Density-matrix bounds for thiozone (S₃) as S1–S2–S3 bends, (12e, 9o)

The model geometry is C2v, with these bond lengths in Å: S1–S2, S2–S3 1.93. Angle: S1–S2–S3 118°. From there the angle S1–S2–S3 is set to θ = 90°, 105°, 120°, 135°, 150° and 165°. At each point H is the Coulomb Hamiltonian of 12 electrons in the 9 natural orbitals of a ¹A₁ CASSCF/cc-pVDZ solution, with 18 inner orbitals (9 a₁, 1 a₂, 2 b₁, 6 b₂) kept full. This finite model is defined by its integrals in double precision, and its lower bounds say nothing about the continuum.

Orbitals at 120° (C2v labels; main atomic weights):
1 (b₂): in-plane π(S–S); S1/S3 3p 85%, S2 3p 14%
2 (a₁): nonbonding; S1/S3 3p 64%, S2 3s 26%
3 (a₁): σ(S–S); S2 3p 53%, S1/S3 3p 44%
4 (b₁): π(S–S); S2 3p 65%, S1/S3 3p 34%
5 (b₂): σ(S–S); S1/S3 3p 68%, S2 3p 29%
6 (a₂): nonbonding π; S1/S3 3p 99%
7 (b₁): π*(S–S); S1/S3 3p 65%, S2 3p 34%
8 (a₁): σ*(S–S); S1/S3 3p 51%, S2 3p 25%
9 (b₂): σ*(S–S); S2 3p 47%, S1/S3 3p 42%

E(θ) is H's lowest singlet eigenvalue, in millihartree (mEh) from −1192.532 hartree. The correlation energy will mean its depth below the restricted Hartree–Fock solution of H that is reached from Φ, the closed-shell determinant of these orbitals with most weight in that state. How do the lower bounds hold up along this path, and do MP2 or coupled cluster fall below them?

Energy bounds are rounded outwards (lower ones down, upper ones up), and MP2, CCSD and CCSD(T) energies towards E. The bounds' gaps, and the percentages that follow, come from the printed numbers.

⟨H⟩ is linear in the one- and two-electron density matrices (the moments), so its minimum under conditions that every state obeys is a lower bound, here certified in interval arithmetic. The minimizing moments are called the optimum. With annihilators a, occupations n = a†a and their total N, ⟨B†B⟩ ≥ 0 for any linear combination B of monomials aa (D), a†a† (Q) or a†a (G). For aaa (T1) or a†aa (T2), the three-electron terms cancel in ⟨B†B + BB†⟩ ≥ 0. The moments are spin-invariant, and obey the sum rules ⟨X(N − 12)⟩ = ⟨XS_z⟩ = 0 for X = 1 or a†a.

Full CI gives the trial state Ψ (¹A₁), which is numerically exact, so the gaps below are the lower bounds' own slack.
θ | natural occupations | weight of Φ | correlation energy | E ≤
90° | 2.00 1.99 1.97 1.97 1.97 1.75 0.28 0.04 0.03 | 0.83 | 103 | −59.023
105° | 1.99 1.99 1.97 1.97 1.96 1.82 0.21 0.04 0.04 | 0.86 | 102 | −98.732
120° | 1.99 1.99 1.97 1.97 1.96 1.85 0.18 0.05 0.04 | 0.87 | 104 | −107.109
135° | 1.99 1.98 1.97 1.97 1.96 1.87 0.17 0.06 0.04 | 0.87 | 106 | −95.261
150° | 1.99 1.98 1.97 1.97 1.95 1.88 0.16 0.07 0.04 | 0.87 | 109 | −68.133
165° | 1.99 1.97 1.96 1.96 1.94 1.88 0.17 0.09 0.04 | 0.86 | 111 | −28.402

Lower bounds, with each gap as a share of the correlation energy:
θ | DQ | DQG | DQG+T1 | DQG+T1+T2
90° | −392 (323%) | −70.63 (11%) | −68.24 (8.9%) | −59.762 (0.72%)
105° | −526 (419%) | −110.48 (12%) | −108.08 (9.2%) | −99.559 (0.81%)
120° | −567 (442%) | −119.00 (11%) | −116.73 (9.3%) | −107.979 (0.84%)
135° | −588 (465%) | −107.60 (12%) | −105.42 (9.6%) | −96.205 (0.89%)
150° | −596 (484%) | −81.20 (12%) | −79.05 (10%) | −69.210 (0.99%)
165° | −596 (511%) | −42.53 (13%) | −40.35 (11%) | −29.692 (1.2%)
mean seconds | 0.09 | 0.2 | 0.4 | 3.6

Next is the DQG optimum, uncertified. An eigenvalue is the least value of a condition's mean square over B with coefficients of norm 1 (– if above −10⁻⁵).
θ | DQG gap | largest difference from Ψ's occupations | T1 eigenvalue | T2 eigenvalue | gap closed by T1
90° | 11.607 | 0.017 | −0.0068 | −0.012 | 21%
105° | 11.748 | 0.036 | −0.0075 | −0.014 | 20%
120° | 11.891 | 0.039 | −0.0070 | −0.013 | 19%
135° | 12.339 | 0.039 | −0.0072 | −0.013 | 18%
150° | 13.067 | 0.042 | −0.0078 | −0.015 | 16%
165° | 14.128 | 0.047 | −0.0089 | −0.018 | 15%

At 120°, Ψ has the leading weights |222222000⟩ 0.872, |222220200⟩ 0.056, |222211110⟩ 0.013 (digits are occupations of that point's natural orbitals, in order). The DQG optimum violates T2, for example on orbitals 4 [π(S–S)], 6 [nonbonding π], 7 [π*(S–S)] and 8 [σ*(S–S)]. Take B₁ = a†₈↓a₈↑a₇↑, B₂ = a†₄↓a₇↑a₄↑ and B₃ = a†₆↓a₇↑a₆↑ (braces are anticommutators).
rounded mean of | Ψ | DQG
{B₁†, B₁} = n₇↑n₈↑(1−n₈↓) + (1−n₇↑)(1−n₈↑)n₈↓ = n₈↓ + n₇↑n₈↑ − n₇↑n₈↓ − n₈↑n₈↓ | 0.0132 | 0.0053
{B₂†, B₂} = n₄↑(1−n₄↓)n₇↑ + (1−n₄↑)n₄↓(1−n₇↑) | 0.0025 | 0.0041
{B₃†, B₃} = n₆↑(1−n₆↓)n₇↑ + (1−n₆↑)n₆↓(1−n₇↑) | 0.0027 | 0.0041
{B₁†, B₂} = −[n₇↑ + (1−n₇↑)]a†₄↓a†₈↑a₈↓a₄↑ = −a†₄↓a†₈↑a₈↓a₄↑ | −0.0009 | −0.0021
{B₁†, B₃} = −[n₇↑ + (1−n₇↑)]a†₆↓a†₈↑a₈↓a₆↑ = −a†₆↓a†₈↑a₈↓a₆↑ | −0.0015 | −0.0052
{B₂†, B₃} = [n₇↑ + (1−n₇↑)]a†₄↑a†₆↓a₆↑a₄↓ = a†₄↑a†₆↓a₆↑a₄↓ | −0.0018 | −0.0041
For B = B₁ + B₂ + B₃, the last column gives ⟨B†B + BB†⟩ = 0.0053 + 0.0041 + 0.0041 − 2×0.0021 − 2×0.0052 − 2×0.0041 = −0.0093, against 0.0100 in Ψ. Alone, this 3×3 block gives E ≥ −118.93, closing 0.6% of the gap.

That optimum also violates T1, for example on orbitals 1 [in-plane π(S–S)], 2 [nonbonding], 3, 5 [σ(S–S)] and 9 [σ*(S–S)]. Take B₁ = a₉↑a₃↑a₁↑, B₂ = a₉↑a₅↑a₂↑ and B₃ = a₉↑a₅↑a₃↑.
rounded mean of | Ψ | DQG
{B₁†, B₁} = n₁↑n₃↑n₉↑ + (1−n₁↑)(1−n₃↑)(1−n₉↑) = 1 − n₁↑ − n₃↑ − n₉↑ + n₁↑n₃↑ + n₁↑n₉↑ + n₃↑n₉↑ | 0.0081 | 0.0097
{B₂†, B₂} = n₂↑n₅↑n₉↑ + (1−n₂↑)(1−n₅↑)(1−n₉↑) | 0.0107 | 0.0084
{B₃†, B₃} = n₃↑n₅↑n₉↑ + (1−n₃↑)(1−n₅↑)(1−n₉↑) | 0.0051 | 0.0022
{B₁†, B₂} = [n₉↑ + (1−n₉↑)]a†₁↑a†₃↑a₅↑a₂↑ = a†₁↑a†₃↑a₅↑a₂↑ | −0.0005 | 0.0015
{B₁†, B₃} = −[n₃↑n₉↑ − (1−n₃↑)(1−n₉↑)]a†₁↑a₅↑ = (1 − n₃↑ − n₉↑)a†₁↑a₅↑ | 0.0037 | 0.0045
{B₂†, B₃} = [n₅↑n₉↑ − (1−n₅↑)(1−n₉↑)]a†₂↑a₃↑ = −(1 − n₅↑ − n₉↑)a†₂↑a₃↑ | 0.0029 | 0.0045
For B = B₁ + B₂ − 2B₃, the last column gives ⟨B†B + BB†⟩ = 0.0097 + 0.0084 + 4×0.0022 + 2×0.0015 − 4×0.0045 − 4×0.0045 = −0.0061, against 0.0118 in Ψ. Alone, this 3×3 block gives E ≥ −118.97, closing 0.3% of the gap.

At 165°, where the DQG gap is largest in mEh, Ψ has the leading weights |222222000⟩ 0.863, |222220200⟩ 0.035, |222211110⟩ 0.025. The DQG optimum violates T1, for example on orbitals 1 [σ(S–S)], 4 [in-plane π*(S–S)], 5 [σ(S–S)] and 9 [σ*(S–S)]. Take B₁ = a₉↑a₄↑a₁↑ and B₂ = a₉↑a₅↑a₄↑.
rounded mean of | Ψ | DQG
{B₁†, B₁} = n₁↑n₄↑n₉↑ + (1−n₁↑)(1−n₄↑)(1−n₉↑) = 1 − n₁↑ − n₄↑ − n₉↑ + n₁↑n₄↑ + n₁↑n₉↑ + n₄↑n₉↑ | 0.0057 | 0.0044
{B₂†, B₂} = n₄↑n₅↑n₉↑ + (1−n₄↑)(1−n₅↑)(1−n₉↑) | 0.0053 | 0.0028
{B₁†, B₂} = −[n₄↑n₉↑ − (1−n₄↑)(1−n₉↑)]a†₁↑a₅↑ = (1 − n₄↑ − n₉↑)a†₁↑a₅↑ | −0.0033 | −0.0050
In the last column the cross term's size exceeds the Cauchy–Schwarz limit √(0.0044×0.0028) = 0.0035. For B = B₁ + B₂, ⟨B†B + BB†⟩ = 0.0044 + 0.0028 − 2×0.0050 = −0.0028, against 0.0044 in Ψ. Alone, this 2×2 block gives E ≥ −42.51, closing 0.1% of the gap.

That optimum also violates T2, for example on orbitals 6 [nonbonding π], 7 [π*(S–S)] and 8 [σ*(S–S)]. Take B₁ = a†₈↓a₈↑a₇↑ and B₂ = a†₆↓a₇↑a₆↑.
rounded mean of | Ψ | DQG
{B₁†, B₁} = n₇↑n₈↑(1−n₈↓) + (1−n₇↑)(1−n₈↑)n₈↓ = n₈↓ + n₇↑n₈↑ − n₇↑n₈↓ − n₈↑n₈↓ | 0.0198 | 0.0086
{B₂†, B₂} = n₆↑(1−n₆↓)n₇↑ + (1−n₆↑)n₆↓(1−n₇↑) | 0.0035 | 0.0050
{B₁†, B₂} = −[n₇↑ + (1−n₇↑)]a†₆↓a†₈↑a₈↓a₆↑ = −a†₆↓a†₈↑a₈↓a₆↑ | −0.0023 | −0.0088
In the last column the cross term's size exceeds the Cauchy–Schwarz limit √(0.0086×0.0050) = 0.0066. For B = B₁ + B₂, ⟨B†B + BB†⟩ = 0.0086 + 0.0050 − 2×0.0088 = −0.0040, against 0.0187 in Ψ. Alone, this 2×2 block gains next to nothing.

MP2, CCSD (iterated from the CISD amplitudes) and CCSD(T) are floating-point values for the same H, on the restricted Hartree–Fock solution that Φ relaxes to.
θ | HOMO–LUMO gap (hartree) | MP2 | CCSD | CCSD(T)
90° | 0.29 | −32.6 | −52.6 | −57.19
105° | 0.31 | −77.7 | −92.3 | −97.27
120° | 0.32 | −88.6 | −100.2 | −105.80
135° | 0.33 | −77.7 | −87.6 | −93.98
150° | 0.33 | −49.9 | −59.8 | −66.74
165° | 0.31 | −6.5 | −19.5 | −26.69
All the values shown lie above the upper bounds, and so above E.

One point's lower bound and another's upper bound enclose E(165°) − E(120°), which the trial energies put at 78.707.
conditions | at least | at most | width over that
DQG | −42.53 − (−107.109) = 64.579 | −28.402 − (−119.00) = 90.598 | 33%
DQG+T1 | −40.35 − (−107.109) = 66.759 | −28.402 − (−116.73) = 88.328 | 27%
DQG+T1+T2 | −29.692 − (−107.109) = 77.417 | −28.402 − (−107.979) = 79.577 | 2.7%
DQG+T1+T2 proves that 120° is the lowest of these points in this orbital space, whereas DQG+T1 cannot rule out 105°.